Pairing of 19 active neutrons in the orbits above ⁴⁰Ca: quasi-spin bounds

Above a frozen core, the model keeps five levels (f7/2, p3/2, p1/2, f5/2, g9/2) at ε = 0, 2.1, 4, 6.5, 8.5 MeV, with room for 4, 2, 1, 3, 5 time-reversed pairs. Of the 19 neutrons, one in f5/2 stays unpaired (seniority 1), and its fixed energy 6.5 is left out. With p_j pairs in level j, and S₊ = Σ S_j₊ creating a pair in any state,
H = 4.2 p₂ + 8 p₃ + 13 p₄ + 17 p₅ − G S₊S₋, G = 3 MeV.
Bound the lowest energy E in this sector.

Bounds are rounded outwards (lower ones down, upper ones up), and the terms that go into them to the safe side. Gaps come from the printed numbers, unless stated otherwise.

Blocking leaves Ω = 4, 2, 1, 2, 5 places for 9 pairs. The levels are quasi-spins 2, 1, 1/2, 1, 5/2, with S_j₊S_j₋ = p_j(Ω_j − p_j + 1). The Fermi sea p = (4, 2, 1, 2, 0) gives E ≤ 42.4 − 3·(4·1 + 2·1 + 1·1 + 2·1) = 15.4. The total quasi-spin is ≤ 7, so its Casimir gives S₊S₋ ≤ 9·6 = 54 and E ≥ 42.4 − 3·54 = −119.6. The state φ that attains 54 fills each level to 9/14, and has energy (9/14)·127.4 − 162 ≤ −80.1.

Cauchy–Schwarz. Here the hole ordering S₊S₋ = S₋S₊ + 4 does better. With weights w = 0.25, 0.15, 0.08, 0.18, 0.34 of sum 1, S₋S₊ ≤ Σ S_j₋S_j₊/w_j, so H ≥ Σ f_j(p_j) − 12 with convex f_j:
f₁ = −(3/0.25)(p + 1)(4 − p), increments −24.0, 0, 24.0, 48.0
f₂ = 4.2 p − (3/0.15)(p + 1)(2 − p), increments 4.2, 44.2
f₃ = 8 p − (3/0.08)(p + 1)(1 − p), increments 45.5
f₄ = 13 p − (3/0.18)(p + 1)(2 − p), increments 13.0, 46.3
f₅ = 17 p − (3/0.34)(p + 1)(5 − p), increments −9.5, 8.2, 25.8, 43.5, 61.1
The 9 smallest increments end at 43.5 (next: 44.2) and give p = (3, 1, 0, 1, 4), so E ≥ −48 − 35.8 − 37.5 − 20.34 + 23.88 − 12 ≥ −129.8.

Pair vibrations (RPA). Close the lowest three levels, with seven pairs and energy 16.4. Let b = S_j₋/√Ω_j above and S_j₊/√Ω_j below. Then b†b is at most the number of excitations and [b, b†] ≤ 1, so Bogoliubov's sum of squares for true bosons, if stable, still bounds H from below. Give the bosons the coupling 0.35, and bound the other 2.65 of G by the Casimir. The modes solve
4/z + 2/(z − 4.2) + 1/(z − 8) + 2/(13 − z) + 5/(17 − z) = 1/0.35.
At z = 11.06 the left side is at most 0.362 + 0.292 + 0.327 + 1.031 + 0.842 < 1/0.35, so this chemical potential is stable, and the roots below that are ≤ 1.26, 5.32 and 9.17. Their shifts from the closed levels give the zero-point energy, and the two extra pairs count at the chemical potential, so E ≥ 16.4 + 2·11.06 − (1.26 − 0) − (5.32 − 4.2) − (9.17 − 8) − 2.65·54 ≥ −108.2.

Barta. No off-diagonal element of H is positive, so E is at least the least local energy Hψ/ψ of any ψ > 0. With the amplitude Π x_j^p_j on each placement of the 9 pairs, Hψ/ψ = Σ 2ε_j p_j − G[9 + (Σ p_j/x_j)(Σ (Ω_j − p_j) x_j)]. For x = 1, 0.919, 0.851, 0.753, 0.674, the five lowest of the 62 fillings p and the highest are
(0, 2, 0, 2, 5): 119.4 − 3·(9 + 12.2508·4.851) ≥ −85.89
(0, 1, 1, 2, 5): 123.2 − 3·(9 + 12.3377·4.919) ≥ −85.87
(2, 0, 0, 2, 5): 111 − 3·(9 + 12.0745·4.689) ≥ −85.86
(1, 1, 0, 2, 5): 115.2 − 3·(9 + 12.1626·4.77) ≥ −85.85
(4, 2, 1, 0, 2): 50.4 − 3·(9 + 10.3188·3.528) ≥ −85.82
(2, 2, 1, 2, 2): 76.4 − 3·(9 + 10.9748·4.022) ≥ −83.03
So E ≥ −85.89.

Two-level pieces. Write H as a sum of four pieces, each with one step of the spectrum and a share of G, so that E is at least the sum of their minima. With q pairs above level k, a piece is tridiagonal in q, for two quasi-spins that Perron–Frobenius makes maximal.
k | piece | quasi-spins | q | lowest ≥
1 | 4.2 q − 0.66 S₊S₋ | 2, 5 | 5 to 9 | −9.89
2 | 3.8 q − 0.69 S₊S₋ | 3, 4 | 3 to 8 | −18.96
3 | 5 q − 0.9 S₊S₋ | 7/2, 7/2 | 2 to 7 | −27.82
4 | 4 q − 0.75 S₊S₋ | 9/2, 5/2 | 0 to 5 | −28.90
Piece 1 has diagonal (−1.44, 1.44, 6.96, 15.12, 25.92) and off-diagonal −0.66·(√120, √168, 12, √72). Shifted by 9.89, its pivots are 8.45, 5.14, 2.62, 1.10, 7.3 > 0.
Piece 2 has diagonal (−5.16, −5.5, −3.08, 2.1, 10.04, 20.74) and off-diagonal −0.69·(√120, √200, √216, √168, √80). Shifted by 18.96, its pivots are 13.8, 9.32, 5.66, 2.90, 1.43, 13 > 0.
Piece 3 has diagonal (−7.1, −9.3, −7.9, −2.9, 5.7, 17.9) and off-diagonal −0.9·(√105, √192, 15, √192, √105). Shifted by 27.82, its pivots are 20.7, 14.4, 9.13, 4.96, 2.17, 6.6 > 0.
Summing all four, E ≥ −85.57.

The projected BCS state (S₁₊ + 0.91 S₂₊ + 0.83 S₃₊ + 0.74 S₄₊ + 0.67 S₅₊)⁹|blocked⟩/9! has a squared norm of about 52.8, the t⁹ coefficient of (1 + t)⁴ (1 + 0.8281 t)² (1 + 0.6889 t) (1 + 0.5476 t)² (1 + 0.4489 t)⁵. It has ⟨p⟩ ≈ 2.97, 1.41, 0.661, 1.21, 2.75 and, from unrounded values, Σ 2ε_j⟨p_j⟩ ≤ 73.6549 and ⟨S₊S₋⟩ ≥ 52.65279, so E ≤ 73.6549 − 3·52.65279 ≤ −84.303. Barta's least and greatest local energies Hψ/ψ for a converged ψ > 0 (62 components, 10 ms) give −84.307 ≤ E ≤ −84.306, with ⟨p⟩ ≈ 2.98, 1.41, 0.663, 1.20, 2.75. That upper bound is a gain of 99.706 MeV on the sea, of which this projected state misses 0.0030%.

The column G = 3 gives the gap from each lower bound above to −84.306, as a share of that gain. The other two use their own gains, and retuned, unrounded bounds.
method | G = 0.75 | G = 3 | G = 12 | time
Casimir | 255% | 35% | 7.7% | <1 ms
Cauchy–Schwarz | 65% | 46% | 37% | 50 ms
bosons | 134% | 24% | 5.4% | 0.1 s
Barta | 29% | 1.6% | 0.082% | 20 ms
two-level pieces | 33% | 1.3% | 0.063% | 40 ms